Anharmonic zero-point energy of HgBr₂

In dimensionless normal coordinates q ∈ ℝ⁴, without rotational and Coriolis terms, model HgBr₂ by H = Σωᵢ(pᵢ² + qᵢ²)/2 + V₃ + V₄ + 0.003Σqᵢ⁶, with pᵢ = −i∂ᵢ. In cm⁻¹, ω₁ = 277 (Hg–Br stretch), ω₂ = 208 (Hg–Br stretch), ω₃ = 66 (bend) and ω₄ = 66 (bend), and

V₃ = −19q₁²q₂ − 5.4q₂³ + 5(q₂q₃² + q₂q₄²),
V₄ = 0.24q₁⁴ + 1.1q₁²q₂² − 0.87(q₁²q₃² + q₁²q₄²) + 0.17q₂⁴ − 0.58(q₂²q₃² + q₂²q₄²) − 0.067(q₃⁴ + q₄⁴) − 0.13q₃²q₄².

These are the leading terms, rounded, of a fit to B3LYP/def2-TZVPP gradients, and the sextic wall is added by hand. Bound the lowest eigenvalue E. All claims are about this model, not about experiment.

Bounds, including any figure marked "at least", are rounded outwards (lower ones down, upper ones up), and the threshold for t is rounded up. Widths and percentages come from the printed numbers.

The wall is needed. Without it, the potential along q = t(0, 0, 1, 0) is 33t² − 0.067t⁴, negative beyond t = 22.2, so a wave packet moved out there has arbitrarily low energy.

The harmonic ground state has energy 308.5, plus ¾(0.24 + 0.17 − 0.134) + ¼(1.1 − 1.74 − 1.16 − 0.13) = −0.2755 from V₄ and 0.0225 from the wall. So E ≤ 308.247. At second order, V₃'s mean slopes lower this by 12.6²/416 = 0.38163, and its three-quantum states by 0.19025 (0.11844 from q₁²q₂). The result, 307.67512, is no bound.

For polynomials Wᵢ(q), ‖(∂ᵢ + Wᵢ)ψ‖² ≥ 0 says that pᵢ² ≥ ∂ᵢWᵢ − Wᵢ². So E ≥ L if the potential plus Σωᵢ(∂ᵢWᵢ − Wᵢ²)/2 − L is a sum of squares. A semidefinite program finds W and Gram matrices of sizes 10, 6, 6, 2, 6, 2, 2 and 1, which are then made exact and checked. The slack is the distance from L to the best upper bound, 307.6720, relative to the 0.575 by which the harmonic state lies above that.

terms in Wᵢ | coefficients | L | slack | time
linear | 5 | 184.7 | 21400% | 200 ms
linear, and qᵢ², qᵢ³ | 10 | 285.7 | 3820% | 100 ms
any quadratic (without qᵢ³) | 12 | 249.4 | 10100% | 200 ms
cubic in qᵢ and one other mode | 28 | 307.629 | 7.5% | 100 ms
any cubic | 28 | 307.629 | 7.5% | 100 ms

Ritz's method gives E ≤ 307.862 with up to 2 quanta (15 states), 307.6722 with up to 4 quanta (70 states) and 307.6720 with up to 6 quanta (210 states). Up to 14 quanta change none of these digits.

The last certificate's largest terms are

W₁ ≈ 0.9991q₁ − 0.0493q₁q₂ − 0.0017q₁q₃² − 0.0017q₁q₄² + 0.0013q₁q₂²
W₂ ≈ 0.9992q₂ − 0.0499 − 0.0259q₂² − 0.0256q₁² + 0.0152q₃²
W₃ ≈ 0.9939q₃ + 0.0279q₂q₃ − 0.0051q₁²q₃ − 0.0036q₂²q₃ − 0.0014q₃q₄²
W₄ ≈ 0.9939q₄ + 0.0279q₂q₄ − 0.0051q₁²q₄ − 0.0036q₂²q₄ − 0.0014q₃²q₄

To first order, −19q₁²q₂ calls for 2·(−19)/762 = −0.050 as the coefficient of q₁q₂ in W₁; the optimum has −0.049. The dual program is a relaxation: it minimizes the energy over moments of q that obey just these inequalities. The next table gives the fall in L when one Wᵢ alone is kept linear, and uncertified moments for linear W / cubic W / the best Ritz state.

mode | loss | ⟨q⟩ | ⟨q²⟩ | ⟨q⁴⟩
1 (277) | 31 | 0 | 0.926 / 0.503 / 0.502 | 105.83 / 0.71 / 0.76
2 (208) | 13 | 0.032 / 0.061 / 0.060 | 0.691 / 0.507 / 0.506 | 53.75 / 0.73 / 0.77
3 (66) | 0.69 | 0 | 0.950 / 0.506 / 0.506 | 101.54 / 0.79 / 0.77
4 (66) | 0.69 | 0 | 0.950 / 0.506 / 0.506 | 101.54 / 0.79 / 0.77

Of the first row's slack, the second row (one-mode terms) removes 82%, and the fourth (those and pairs of modes) 99.965%. For this model of HgBr₂, 307.629 ≤ E ≤ 307.6720, a width of 0.014% of E. The harmonic value 308.5 is too high by at least 0.82, and the second-order one is too high by at least 0.0031. With the wall raised from 0.003, the same methods give [307.674, 307.719] (width 0.045) at 0.009 and [307.77, 307.89] (width 0.12) at 0.03.

Gaps and ratios use the printed bounds unless stated. Intermediate decimals and uncertified values are each rounded from full precision, but the second-order result uses the printed terms. The final lower bound is the row 'any cubic', and needs its whole certificate, not just the terms printed.